Is there a gap in a four-state chain with the moves 02 ↔ 33, 11 ↔ 20 and 13 ↔ 21?

Each site of an infinite chain has the states |0⟩, |1⟩, |2⟩, |3⟩, and H = Σhᵢ, where hᵢ acts on 2 consecutive sites as P₁ + P₂ + P₃ + P₄, with orthogonal projectors on
P₁: 2|02⟩ − 3|33⟩
P₂: 3|11⟩ − |20⟩
P₃: |13⟩ − 2|21⟩
P₄: the span of |30⟩, |31⟩
Bound Δ, the infimum of the positive spectrum over all finite defects and domain walls between zero-energy states.

All bounds are rounded outwards (lower ones down, upper ones up). The percentage width comes from the printed bounds, as does the percentage after “at least”, which is rounded down.

Up to period 3, the repeating patterns on which no term acts are 0, 2, 01, 23, 001 and 223.

Upper bounds. H maps a finite defect in such patterns only to other shapes and positions of it, and any positive level among these is at least Δ. A search of hundreds of defects for low levels gave these examples:
- …000 3131 222…, …000 3211 222…, …000 3220 222… and …000 32233 222… form a closed class, which stays in place. On it 130H = [[286,−52,0,0], [−52,221,−39,0], [0,−39,53,−60], [0,0,−60,90]]. Here the lowest level is at most 0.02980, a root of 325x⁴ − 1625x³ + 2551x² − 1283x + 36.
- …000 111 222…, …000 201 222…, …000 120 222…, …000 3301 222… and …000 1233 222… form a closed class, which stays in place. On it 130H = [[234,−39,−39,0,0], [−39,53,0,−60,0], [−39,0,53,0,−60], [0,−60,0,220,0], [0,0,−60,0,90]]. Here the lowest level is at most 0.02512, a root of 16900x⁴ − 67600x³ + 74971x² − 14742x + 324.
- …000 10 222…, …000 133 222…, …000 213 222…, …000 221 222…, …000 3313 222… and …000 3321 222… form a closed class, which stays in place. On it 65H = [[20,−30,0,0,0,0], [−30,58,−26,0,0,0], [0,−26,85,−26,−30,0], [0,0,−26,72,0,−30], [0,0,−30,0,123,−26], [0,0,0,−30,−26,97]]. Here the lowest level is at most 0.0109497.

On 3 sites, h₁+h₂ splits the strings on which it acts into connected classes. Those with the lowest nonzero levels are:
011 020 330: [[117,−39,0], [−39,53,−60], [0,−60,220]]/130, characteristic polynomial (x − 1)(65x² − 130x + 18), eigenvalues (65 − √3055)/65, 1, (65 + √3055)/65
013 021 331: [[13,−26,0], [−26,72,−30], [0,−30,110]]/65, characteristic polynomial (x − 1)(65x² − 130x + 4), eigenvalues (65 − √3965)/65, 1, (65 + √3965)/65
023 302 333: [[4,0,−6], [0,17,−6], [−6,−6,18]]/13, characteristic polynomial (x − 1)(169x² − 338x + 36), eigenvalues (13 − √133)/13, 1, (13 + √133)/13
102 133 213 221: [[20,−30,0,0], [−30,58,−26,0], [0,−26,65,−26], [0,0,−26,52]]/65, characteristic polynomial x(x − 1)(325x² − 650x + 228), eigenvalues 0, (65 − √1261)/65, 1, (65 + √1261)/65
111 120 201: [[18,−3,−3], [−3,1,0], [−3,0,1]]/10, eigenvalues 0, 1/10, 19/10
131 211 220: [[12,−4,0], [−4,17,−3], [0,−3,1]]/10, characteristic polynomial (x − 1)(25x² − 50x + 2), eigenvalues (5 − √23)/5, 1, (5 + √23)/5
311 320: [[19,−3], [−3,1]]/10, characteristic polynomial 10x² − 20x + 1, eigenvalues (10 − 3√10)/10, (10 + 3√10)/10

Lower bounds. Let εₘ be the least nonzero level of m consecutive terms with open ends. Terms more than 1 apart commute, so their products are ≥ 0, and ‖h‖ ≤ 1. Squaring the block and adding its translates, as Knabe did, then gives Δ ≥ (mεₘ − 1)/(m − 1), which no length below makes positive. More flexibly, a semidefinite program makes Σᵢⱼhᵢhⱼ/(m − |i − j|) − γΣhᵢ/m + Y⊗1 − 1⊗Y ≥ 0 on the block, where Y acts on the excited states of m − 1 terms, within each class of strings that they connect. Over all translates Y cancels and only distant products are missing, so H² ≥ γH and Δ ≥ γ.
m | largest matrix | εₘ ≥ | in the class of | unknowns in Y | γ | seconds
2 | 4 | 0.0312 | 013 | 5 | fails (≈ −0.80) | 0.04
3 | 7 | 0.0109 | 0102 | 61 | fails (≈ −0.16) | 0.1
4 | 13 | 0.00515 | 11102 | 463 | none | 0.5
5 | 23 | 0.00515 | 111022 | 2923 | 0.0109496 | 10

What mattered at m = 5. Each version of that inequality is limited by a worst block state (uncertified), whose products at distance 0, 1, … add up to about the best γ, in units of its energy. With Y = 0 it has 8, 50, 42, ≈0, ≈0% of its energy on successive terms (averaged over degenerate states), whereas Y forces equal shares.
version | % of its energy in the leading parts of h | products by distance | γ
Y = 0 | P₁: 42, P₄: 30, P₂: 16, P₃: 12 | 1.000, −1.233, 0.0001, ≈0, ≈0 | none
no products beyond distance 1 | P₂: 73, P₄: 27, the rest: <1 | 1.000, −1.310 | none
full | P₁: 45, P₄: 36, P₃: 19 | 1.0000, −1.0387, 0.0496, ≈0, ≈0 | 0.0109496

So 0.0109496 ≤ Δ ≤ 0.0109497, a width of under 0.001% of the upper bound. The level ε₅ ≤ 0.00516, with 3, 43, 49, 5, ≈0% of its energy on successive terms, lies at least 52% below Δ: the ends put it inside the bulk gap.